Lower bounds from spin-reflection positivity for the Heawood graph in the attractive Hubbard model

The 14 sites have one orbital each, and the 21 bonds are 1–2–…–14, 1–6, 1–14, 2–11, 3–8, 4–13, 5–10, 7–12 and 9–14. The Hamiltonian is H = −t Σ hᵢⱼ + U Σ nᵢ↑nᵢ↓, where hᵢⱼ = Σσ (c†ᵢσ cⱼσ + h.c.) hops along a bond. Here t = 1 and U = −3, so energies are in units of t.

E(N) is the lowest energy of this finite lattice model with N electrons. We certify E(4) and its even neighbours.

Bounds are rounded outwards (lower ones down, upper ones up), unless marked ≈. Differences and percentages come from the printed numbers, and errors marked < are rounded up.

Every multiplet of 4 electrons has a state with two of each spin. Its amplitudes form a 91×91 matrix W, indexed by the up and down occupations a and b. H acts as L(W) = TW + WT + D∘W, where T is the one-body operator for two spinless fermions, ∘ multiplies entries and D(a, b) = −3a·b. So D is minus a Gram matrix.

Replacing a Hermitian W by |W| can't raise that term and changes no other, so some lowest state has W₀ ⪰ 0 (Lieb). If W ≻ 0 and L(W) ⪰ eW, then E(4) tr(W₀W) = tr(W₀L(W)) ≥ e tr(W₀W). This matrix form of Barta's bound needs only 91×91 factorizations for 8,281 amplitudes. The one-electron levels are ±3 and ±1.414 (six times). W = 1 has L(W) = 2T − 6, so the lowest two give e ≈ 2×(−4.414) − 6 = −14.828. The best determinant found gives −10.46472 and a converged Lanczos vector −11.42749. Errors below are measured from the latter, as shares of the correlation energy between the two, 0.96277.

The matrix exp(−βT) is a number-projected BCS state, and multiplying its entries by exp(−gD), a Gutzwiller factor, keeps it positive. With tr W² = 1 and δ = 10⁻⁷ added to the diagonal, the largest e and the Rayleigh quotient bracket E(4) (a dash is below −100):

β | g = 0 | g = 0.05 | g = 0.1 | g = 0.2 | g = 0.3
0.3 | [−12.42, −10.3] | [−12.7, −10.0] | [−12.9, −9.7] | [−13.2, −8.9] | [−13.5, −8.3]
0.5 | [−18.8, −11.07] | [−11.96, −10.97] | [−12.15, −10.76] | [−12.6, −10.1] | [−13.0, −9.3]
0.7 | [−53, −11.16] | [−16.1, −11.24] | [−11.79, −11.19] | [−12.17, −10.74] | [−12.6, −10.0]
1.5 | [–, −10.93] | [−34, −11.21] | [−17.8, −11.373] | [−12.15, −11.330] | [−12.04, −10.86]
3 | [–, −10.77] | [−43, −11.06] | [−24, −11.26] | [−14.0, −11.328] | [−12.8, −10.98]
10 | [–, −10.75] | [−44, −11.04] | [−24, −11.24] | [−14.4, −11.32] | [−13.0, −10.98]

The best lower bound here, at β = 0.7 and g = 0.1, errs by 38%, and the best upper bound, at β = 1.5 and g = 0.1, by 5.7%. The latter state's own lower bound is worse than that of W = 1. Lanczos vectors grown from W = 1 needn't be positive, so δ is tuned for their lower bounds.

steps | least eigenvalue of W | δ | E(4) ≥ | error | E(4) ≤ | error
4 | −0.004 | 0.03 | −11.92 | 51% | −11.129 | 31%
8 | 0.005 | 0.001 | −11.486 | 6.1% | −11.42740 | 0.0093%
12 | 0.005 | 3×10⁻⁵ | −11.42834 | 0.088% | −11.42749 | <0.002%

After 21 Lanczos steps, W's eigenvalues begin 0.379, 0.379, 0.379, 0.379 and 0.379. With δ = 10⁻⁷ it proves −11.42751 ≤ E(4) ≤ −11.42749, in 0.01 s. Other sectors go the same way.

N | size of W | free electrons | E(N) ≥ | E(N) ≤ | E(N) − E(N − 2)
2 | 14 | −6.000 | −6.4392 | −6.4391 | –
4 | 91 | −8.828 | −11.4276 | −11.4274 | [−4.9885, −4.9882]
6 | 364 | −11.656 | −16.3147 | −16.3146 | [−4.8873, −4.8870]
8 | 1001 | −14.484 | −21.1150 | −21.1148 | [−4.8004, −4.8001]

So at N = 4 the next pair costs 0.1009 to 0.1015 more than the last, against 0.000 for free electrons.